Building a superpotential for a sum of inverse powers, one function at a time

In the continuum in three dimensions, H = −∇² + V(r) (ħ = 1, mass ½), with V(r) = −2/r − 3/r^(3/2). Bound the lowest level E with ℓ = 0 and with ℓ = 1 by factorizing H. Errors are relative to the binding energy.

Bounds are rounded outwards (lower ones down, upper ones up). Errors come from the printed numbers, unless stated otherwise.

For ℓ = 0 and any φ(r), let A = d/dr − 1/r + φ. On reduced radial functions H = A†A + L, where L = V + φ′ + 2φ/r − φ², so E ≥ inf L (Barta), as A†A ≥ 0. If the solution of Au = 0 has a finite norm and energy, it gives the upper bound ⟨L⟩. Maximizing inf L is a convex problem. Of 28 candidate terms, each step adds the one that does best and can be rounded and proved in interval arithmetic, with near ties going to the shorter formula. A few of the others, picked by rank, are compared with it, using unrounded and uncertified optima. The tables give each step's bounds, L at a few radii, and the time to round and prove the lower bound. Errors are measured from the middle of the node count's interval.

1. Alone, 1/√r leaves an error of 96%. Using 1/r^(3/4) instead would make it 4.2 times as large. With φ = 3.3/√r, L = 1.95/r^(3/2) − 12.89/r ≥ −83.5, tightest at r ≈ 0.051. Here u = r exp(−6.6√r).
2. Adding a constant removes 89% of the error. That gain would be 99.5% as large with r/√(0.01 + r²), 80% with 1/(0.5 + r) and under 1% with 1/r. With φ = 2/√r + 4.3, L = 2.6/r − 17.2/√r − 18.49 ≥ −47, tightest at r ≈ 0.091. Here u = r exp(−4√r − 4.3r).
3. Adding 1/(0.2 + r) removes 92% of the error. That gain would be 95% as large with e^(−10r), 87% with 1/r^(3/4) and 79% with 1/r. With φ = 2/√r + 5.33 − 0.351/(0.2 + r), L = 4.66/r − 21.32/√r − 28.4089 − 0.702/(r(0.2 + r)) + 1.404/(√r (0.2 + r)) + 3.74166/(0.2 + r) + 0.227799/(0.2 + r)² ≥ −43, tightest at r ≈ 0.053 and 0.26.
4. Adding 1/r^(3/4) removes 74% of the error. That gain would be 98% as large with 1/r. With φ = 1.89/√r + 5.29 − 0.2758/(0.2 + r) + 0.0182/r^(3/4), φ′ = −0.945/r^(3/2) + 6.895/(1 + 5r)² − 0.01365/r^(7/4) and L ≥ −42.726, tightest at r ≈ 0.038 and 0.19.
5. Adding r/√(0.04 + r²) removes 71% of the error. That gain would be 92% as large with r e^(−20r). With φ = 1.924/√r + 5.95 − 0.4366/(0.2 + r) + 0.01125/r^(3/4) − 0.426r/√(0.04 + r²), φ′ = −0.962/r^(3/2) + 10.915/(1 + 5r)² − 0.0084375/r^(7/4) − 2.13/(1 + 25r²)^(3/2) and L ≥ −42.659, tightest at r ≈ 0.14 and 0.35.

A validated node count gives −42.6312575 < E < −42.6312574.
step | lower | error | upper | error | L(0.01) | L(0.064) | L(0.14) | L(0.27) | L(0.6) | time
1 | −83.5 | 96% | −37.5 | 12% | 661.0 | −81.0 | −54.8 | −33.8 | −17.3 | 10 ms
2 | −47 | 10% | −42.543 | 0.21% | 69.5 | −45.9 | −45.9 | −42.0 | −36.4 | 20 ms
3 | −43 | 0.86% | −42.6291 | 0.0051% | −20.05 | −42.96 | −42.84 | −42.97 | −42.33 | 40 ms
4 | −42.726 | 0.22% | −42.63083 | 0.0010% | −41.48 | −42.665 | −42.701 | −42.648 | −41.654 | 0.2 s
5 | −42.659 | 0.065% | −42.631244 | 0.000032% | −41.50 | −42.602 | −42.659 | −42.650 | −42.520 | 0.3 s

Refitting without one term multiplies the final unrounded error by 91 (1/√r), 28 (a constant), 8.4 (1/(0.2 + r)), 11 (1/r^(3/4)) and 3.4 (r/√(0.04 + r²)). At step 4 the dual optimum (uncertified), the lowest-energy distribution that these terms can't rule out, puts probabilities 0.0012, 0.2123 and 0.7865 at r ≈ 0.00372, 0.0387 and 0.181. Its ⟨r⟩ ≈ 0.151 and ⟨V⟩ ≈ −150 compare with the true 0.165 and −150.

For ℓ = 1, L = V + φ′ + 4φ/r − φ².

1. Alone, 1/√r leaves an error of 36%. Using 1/r^(3/4) instead would make it 2.3 times as large, and using 1/r instead would make it 4.1 times as large. With φ = 1.8/√r, L = 3.3/r^(3/2) − 5.24/r ≥ −1.96, tightest at r ≈ 0.89. Here u = r² exp(−3.6√r).
2. Adding r/√(1 + r²) removes 93% of the error. That gain would be 96% as large with a constant. With φ = 1.25/√r + 0.683r/√(1 + r²), L = 1.375/r^(3/2) − 3.5625/r + 3.415/√(1 + r²) − 1.7075√r/√(1 + r²) − 0.466489r²/(1 + r²) − 0.683r²/(1 + r²)^(3/2) ≥ −1.478, tightest at r ≈ 0.48 and 1.6. Here u = r² exp(−2.5√r − 0.683√(1 + r²)).
3. Adding a constant removes 57% of the error. That gain would be 94% as large with r e^(−0.25r²). With φ = 0.86/√r + 0.16r/√(1 + r²) + 0.75, L = 0.01/r^(3/2) + 0.2604/r − 1.29/√r − 0.5625 + 0.8/√(1 + r²) − 0.2752√r/√(1 + r²) − 0.24r/√(1 + r²) − 0.0256r²/(1 + r²) − 0.16r²/(1 + r²)^(3/2) ≥ −1.459, tightest at r ≈ 1.4.

A validated node count gives −1.444464 < E < −1.444463.
step | lower | error | upper | error | L(0.3) | L(0.83) | L(1.5) | L(2.4) | L(4) | time
1 | −1.96 | 36% | −1.32 | 8.6% | 2.62 | −1.95 | −1.70 | −1.30 | −0.90 | 9 ms
2 | −1.478 | 2.3% | −1.4431 | 0.094% | −1.224 | −1.448 | −1.478 | −1.440 | −1.314 | 40 ms
3 | −1.459 | 1.0% | −1.44421 | 0.018% | −1.451 | −1.443 | −1.459 | −1.436 | −1.374 | 70 ms

At step 3 the dual optimum (uncertified), the lowest-energy distribution that these terms can't rule out, puts probabilities 0.039 and 0.961 at r ≈ 0.272 and 1.43. Its ⟨r⟩ ≈ 1.38 and ⟨V⟩ ≈ −4.14 compare with the true 1.60 and −4.14.

These factorizations alone put the excitation energy between 41.172 and 41.215.